Sum-rule bounds on the polarizability of PbSe

PbSe has a bond of 2.43 Å, with z pointing from Pb to Se. Ĥ is the Coulomb Hamiltonian of 8 electrons (48 more are frozen) in 8 orbitals: 11σ² 12σ² 6π⁴ of Hartree–Fock (RHF) in def2-TZVPD (whose core potential replaces a further 60 electrons, not counted in the labels), and the 4 virtual combinations spanning their coupled response to an electric field along x. Its rounded integrals define a finite-basis problem, not the continuum one. Energies are in Eh, with totals counted from E(RHF) = −2591.735 Eh. The Fock levels are 11σ −0.587, 12σ −0.336, 6π −0.318, v₁ 0.007, v₂ 0.125, v₃ 0.170 and v₄ 0.208. Percentages are uncertified weights of vectors in excitations i → a of the RHF determinant (only the largest are listed).

ψ is the lowest of 480 ¹A₁ states (in C₂v). An excited state n, at ω above it, has strength s = |⟨n|X|ψ⟩|², where X sums the electrons' coordinates. Bound α_xx = 2Σs/ω in atomic units, from the sums m_k = Σsωᵏ, which are expectation values in ψ, and a sharp floor under ω. Bounds are rounded outwards. Widths are taken from the printed bounds; other table entries, intermediate steps and diagnostics use unrounded values.

X takes ψ into 444 excited ¹B₁ states, as 39% 6π → v₂, 23% 11σ → v₁ and 18% 6π → v₃. The lowest (97% 12σ → v₁) has ω ≥ Δ = 0.149. Both ψ and Δ come from an untimed diagonalization, and are then verified. The sums are m₀ = 10.3846, m₁ = 3.87858, m₂ = 1.52011 and m₃ = 0.624051. Putting every ω at Δ gives Unsöld's α_xx ≤ 2m₀/Δ = 20.769/0.149 ≈ 140. The mean is a₁ = m₁/m₀ = 0.37349, so by convexity α_xx ≥ 20.769/0.37349 ≈ 55.6. With the variance b₁² = m₂/m₀ − a₁² ≈ 0.00688, the worst case is a 2×2 matrix with elements a₁, b₁ and a* that has one level at Δ. That needs a* = 0.149 + 0.00688/(0.37349 − 0.149) ≈ 0.180, so α_xx ≤ 20.769/(0.37349 − 0.00688/0.1797) ≈ 62.0. From m₃ the true element is a₂ ≈ 0.4140, and 20.769/(0.37349 − 0.00688/0.4140) ≈ 58.1 is a lower bound again. In general the sums through m_2k fix k Lanczos steps, and α_xx = 2m₀/(a₁ − b₁²/(a₂ − b₂²/…)). As the derivatives of 1/ω alternate in sign, this is too low when cut off after a_k (Gauss), and too high when closed by the a* that puts a pole at Δ (Radau):
k | a_k | b_k | a* | α_xx ≥ | ≤ | width/middle
1 | 0.3735 | 0.08297 | 0.1797 | 55.6 | 62.0 | 11%
2 | 0.4140 | 0.2243 | 0.3637 | 58.1 | 59.6 | 2.5%
3 | 0.8528 | 0.4499 | 0.5629 | 58.65 | 59.10 | 0.76%
4 | 0.9243 | 0.4000 | 0.5919 | 58.84 | 59.00 | 0.27%
5 | 1.202 | 0.7111 | 0.9784 | 58.899 | 58.961 | 0.11%
6 | 1.398 | 0.7135 | 1.362 | 58.931 | 58.955 | 0.041%
7 | 1.845 | 0.6880 | 1.130 | 58.9457 | 58.9531 | 0.013%

The 7 steps take 1 ms. At k = 2, Gauss puts the rounded strengths 6.42 at 0.308 and 3.96 at 0.479, and Radau 0.64 at 0.149, 9.15 at 0.372 and 0.60 at 0.630. The uncertified spectrum's main lines are 1.52 at 0.263 (86% 6π → v₂), 3.98 at 0.386 (77% 12σ → v₄) and 2.55 at 0.438 (76% 11σ → v₁). Radau's pole at Δ gives 14% of its bound, and the real level 5.5% of α_xx. The upper side has 46% of the unrounded slack. The oscillator strengths sum to 2m₁ = 7.76, against 8 active electrons.

For comparison, coupled Hartree–Fock with all explicit electrons and all of def2-TZVPD gives α_xx = 60.3 (uncertified). At a frequency ν < 0.149, 2/ω becomes 1/(ω − ν) + 1/(ω + ν). At k = 7, the ν² coefficient of α_xx lies in [616.2, 620.6], and α_xx(ν) in:
ν | k = 1 | k = 2 | k = 7
0.045 | [56.4, 64.3] | [59.2, 61.2] | [60.240, 60.260]
0.089 | [58.9, 73.6] | [62.5, 67.4] | [64.70, 64.85]
0.13 | [63.2, 120.6] | [68.5, 93.8] | [76.0, 79.2]

Changing Pb–Se from 2.43 Å, with new orbitals:
Pb–Se | Δ | m₀ | a₁ | b₁ | α_xx at k = 1 | at k = 7
2.10 Å | 0.174 | 9.852 | 0.3920 | 0.0822 | [50.2, 54.9] | [53.1755, 53.1791]
2.80 Å | 0.103 | 10.90 | 0.3546 | 0.0847 | [61.5, 72.7] | [65.711, 65.738]

So α_xx rises at each step from 2.10 Å to 2.80 Å.